The Hartree–Fock weight in NH₂CHCHCHCH₂, from energy moments

C₄H₇N is the planar all-trans zigzag NH₂–CH–CH–CH–CH₂, numbered 1 to 5 in that order. Its chain bonds lie in the yz plane at ±30° to +y, with the even atoms towards +z, and all its angles are 120°. It has N1–C2 = 1.37, C2–C3 = 1.36, C3–C4 = 1.45, C4–C5 = 1.35, N–H = 1.01 and C–H = 1.09 Å. Ĥ is the Coulomb Hamiltonian of 6 π electrons (32 more are frozen) in 5 orbitals: π₁² π₂² π₃² of Hartree–Fock (RHF) in cc-pVDZ, and the 2 virtual π combinations closest to the STO-3G space. Its rounded integrals define a finite-basis problem, not the continuum one. Energies are in mEh, with totals counted from E(RHF) = −209.964 Eh. The Fock levels are π₁ −503 (54% on N1), π₂ −397 (37% on C4), π₃ −260 (29% each on C3 and C5), π₄ 246 (35% on C2) and π₅ 403 (33% on C4). Percentages are uncertified weights of orbitals on atoms and, below, of vectors in excitations i → a of the RHF determinant (only the largest are listed).

ψ is the lowest of 50 ¹A′ states (in Cs), with energy E₀. Bound w = |⟨Φ|ψ⟩|², for the RHF determinant Φ, from its Lanczos coefficients a_k (diagonal) and b_k, which encode its energy moments, and a sharp floor under the second level. Bounds are rounded outwards. Widths are taken from the printed bounds; other table entries, intermediate steps and diagnostics use unrounded values.

As exceptions, (V/D)², the share of the variance and the share of the slack come from the printed numbers.

The second ¹A′ level (26% π₂ → π₄), rounded down, is β = 287. A verified Cholesky factorization of Ĥ − β plus a rank-one term proves that only ψ lies below it (this step needs the whole matrix, and is not timed below). So w is Φ's whole weight below 287. These are the heaviest excitations in ψ, each with the norm V and mean energy D of its part of ĤΦ, and the first-order weight (V/D)² (all uncertified):
excitation | coupling V | energy D | (V/D)² | weight in ψ
π₃² → π₄² | 74 | 582 | 0.016 | 0.018
π₂ π₃ → π₄ π₅ | 92 | 1017 | 0.0082 | 0.017
π₁ π₃ → π₄ π₅ | 47 | 1184 | 0.0016 | 0.0049
π₂² → π₄² | 60 | 862 | 0.0048 | 0.0042
π₃² → π₅² | 62 | 875 | 0.0050 | 0.0038

Their V² make up 67% of the variance, b₁² = 188.20². With a₁ = 0, Cantelli's inequality gives w ≥ 287²/(287² + 188.20²) ≈ 0.699. Next, a₂ = 792.89, so the Ritz values are 396.445 ∓ √(396.445² + 188.20²) = −42.40 and 835.29. As E₀ is below the first, averaging (Ĥ − 835.29)² in Φ gives w ≤ (188.20² + 835.29²)/877.69² ≈ 0.952 (Gauss). For the other side, the pivots of the Lanczos matrix minus β start from d₁ = −287, with d₂ = 792.89 − 287 + 188.20²/287 = 629.3. Closing the chain with a* = β + b₂²/d₂ = 287 + 308.36²/629.3 = 438.1 makes β an eigenvalue, with the levels −54.2, 287 and 998.2 (Gauss–Radau) and the lowest eigenvector (1, −0.2878, 0.1803). No spectrum with these moments has less weight below β (Chebyshev–Markov–Stieltjes), so w ≥ 1/(1 + 0.2878² + 0.1803²) ≈ 0.896.

Repeating this for 7 steps (0.2 ms to find a_k and b_k), the lowest levels also enclose E₀ (Lehmann, Ritz). The last column uses the uncertified w = 0.93519:
k | a_k | b_k | d_k | a* | E₀ ≥ | E₀ ≤ | w ≥ | w ≤ | width/(1 − w)
1 | 0 | 188 | −287 | 164 | −123.5 | 0 | 0.699 | 1 | 4.6
2 | 793 | 308 | 629 | 438 | −54.2 | −42.4 | 0.896 | 0.952 | 0.86
3 | 1264 | 487 | 825 | 575 | −48.0 | −46.2 | 0.928 | 0.941 | 0.20
4 | 1397 | 689 | 822 | 865 | −47.24 | −46.80 | 0.9339 | 0.9374 | 0.054
5 | 1420 | 551 | 556 | 834 | −47.111 | −47.013 | 0.93495 | 0.93593 | 0.015
6 | 1305 | 662 | 471 | 1217 | −47.094 | −47.067 | 0.93512 | 0.93544 | 0.0049
7 | 1953 | 858 | 736 | 1287 | −47.0892 | −47.0817 | 0.93517 | 0.93528 | 0.0017

At k = 3, 55% of the slack is in the lower bound, whose spectrum puts 0.025 at 287. The true second level has 0.0013, and the heaviest excited levels have 0.011 at 544 (31% π₃² → π₄²), 0.010 at 687 (30% π₂² → π₄²) and 0.013 at 735 (34% π₃² → π₄ π₅), uncertified. Lowering β to 120 or 20 would leave w ≥ 0.906 or 0.792. Knowing E₀ = −47.09 would give Eckart's w ≥ 287/334.09 ≈ 0.859, and Gordon's w ≤ 1/(1 + (47.09/188.20)²) ≈ 0.942, and then [0.9287, 0.9367] at k = 2, [0.9344, 0.9357] at k = 3 and [0.93503, 0.93531] at k = 4.

Varying C3–C4, with new orbitals each time:
C3–C4 | b₁ | a₂ | b₂ | β | w ≥ (Cantelli) | w at k = 2 | w later | heaviest excitation
1.30 Å | 186 | 821 | 342 | 268 | 0.674 | [0.888, 0.956] | [0.9325, 0.9345] at k = 5 | 2.7% π₃² → π₄²
1.45 Å | 188 | 793 | 308 | 287 | 0.699 | [0.896, 0.952] | [0.9339, 0.9374] at k = 4 | 1.8% π₃² → π₄²
1.60 Å | 190 | 774 | 289 | 303 | 0.717 | [0.900, 0.949] | [0.9343, 0.9367] at k = 4 | 1.7% π₂ π₃ → π₄ π₅
1.70 Å | 191 | 766 | 281 | 314 | 0.729 | [0.902, 0.948] | [0.9342, 0.9361] at k = 4 | 1.6% π₂ π₃ → π₄ π₅